Ranking 4 shapes of H₆⁵⁺

Shape I: Sites 1–6 are fixed in the xy plane at (0,1), (1,0), (1,2), (3,2), (4,1) and (5,2), with x in units of 0.55 and y in units of 0.55√3.
Shape II: Sites 1–6 are fixed in the xy plane at (0,1), (2,1), (3,0), (3,2), (4,1) and (6,1), with x in units of 0.55 and y in units of 0.55√3.
Shape III: Sites 1–6 are fixed in the xy plane at (0,1), (2,1), (3,0), (3,2), (5,2) and (7,2), with x in units of 0.55 and y in units of 0.55√3.
Shape IV: Sites 1–6 are fixed in the xy plane at (0,0), (2,0), (3,1), (5,1), (6,2) and (7,1), with x in units of 0.55 and y in units of 0.55√3.
Each site holds a proton. An electron in ℝ³ has H = −½Δ − Σ Zᵢ/rᵢ in atomic units, Zᵢ being the 6 charges and rᵢ its distances to them. How do I, II, III and IV rank by the ground energy E, and by E + U with the nuclear repulsion U?

Bounds are rounded outwards (lower ones down, upper ones up). Differences and the percentage come from the printed bounds.

First, each one's point group, its repulsion, and the upper bound from an atomic orbital exp(−Zᵢrᵢ) on the best site:
I (Cs): U = 6/1.1 + 4/√3.63 + 3/2.2 + 2/√8.47 is in [9.6048, 9.6049]. Site 4 feels the potential 3/1.1 + 1/1.91 + 1/2.2 ≈ 3.71, and gives E ≤ −3.52.
II (D₂h): U = 7/1.1 + 5/√3.63 + 2/2.2 + 1/3.3 is in [10.2000, 10.2001]. Site 2 feels the potential 4/1.1 + 1/2.2 ≈ 4.09, and gives E ≤ −3.72.
III (Cs): U = 5/1.1 + 4/√3.63 + 2/2.2 + 3/√8.47 + 1/√15.73 is in [8.8369, 8.8370]. Site 2 feels the potential 3/1.1 + 1/1.91 + 1/2.91 ≈ 3.59, and gives E ≤ −3.42.
IV (Cs): U = 6/1.1 + 3/√3.63 + 1/2.2 + 3/√8.47 + 1/√14.52 + 1/√15.73 is in [9.0290, 9.0291]. Site 4 feels the potential 3/1.1 + 1/1.91 + 1/2.91 ≈ 3.59, and gives E ≤ −3.42.

By Lieb's monotonicity theorem, E can't fall if none of the 15 distances shrinks.
E(I) ≤ E(IV): sending I's sites 1–6 to IV's 2, 1, 3, 4, 5, 6 stretches R₁₅ from 2.2 to 2.91, R₂₄ from 2.2 to 2.91, R₂₅ from 1.91 to 3.81 and R₂₆ from 2.91 to 3.97.
E(II) ≤ E(III): going from one to the other stretches R₁₅ from 2.2 to 2.91, R₁₆ from 3.3 to 3.97, R₂₅ from 1.1 to 1.91, R₂₆ from 2.2 to 2.91, R₃₅ from 1.1 to 2.2, R₃₆ from 1.91 to 2.91 and 1 more.

Write E = −k²/2. Relative to −½Δ + k²/2, each k/rᵢ has the eigenvalue 1/n on the nth shell of Sturmians (hydrogen orbitals with exponent k) about its site. Raising these to 1/(N+1) past shell N can only strengthen the attraction, and dropping them only weaken it, so finite matrices enclose E (Birman–Schwinger). The table has these enclosures, and how many of the 6 pairs they order.
N | I | II | III | IV | by E | by E+U | time
2 | [−4.65, −2.98] | [−4.89, −3.31] | [−4.52, −2.75] | [−4.61, −2.77] | 0 | 0 | 50 ms
4 | [−4.20, −4.00] | [−4.55, −4.37] | [−4.01, −3.72] | [−4.02, −3.65] | 3 | 5 | 70 ms
6 | [−4.161, −4.125] | [−4.522, −4.492] | [−3.959, −3.906] | [−3.954, −3.873] | 5 | 6 | 0.2 s
8 | [−4.155, −4.141] | [−4.517, −4.504] | [−3.951, −3.932] | [−3.942, −3.916] | 5 | 6 | 0.7 s
10 | [−4.1530, −4.1461] | [−4.5143, −4.5080] | [−3.9480, −3.9392] | [−3.939, −3.927] | 6 | 6 | 2.7 s

With the best bounds above, the differences in E are I − II in [0.355, 0.369], III − I in [0.198, 0.214] and IV − III in [0.000, 0.021]. So II < I < III < IV. The widest enclosure is 2.1% of the least difference between II and IV, 0.569. Despite a smaller U, III binds the electron better than IV. The differences in E + U are IV − III in [0.192, 0.214], I − IV in [0.349, 0.369] and II − I in [0.226, 0.241]. So III < IV < I < II.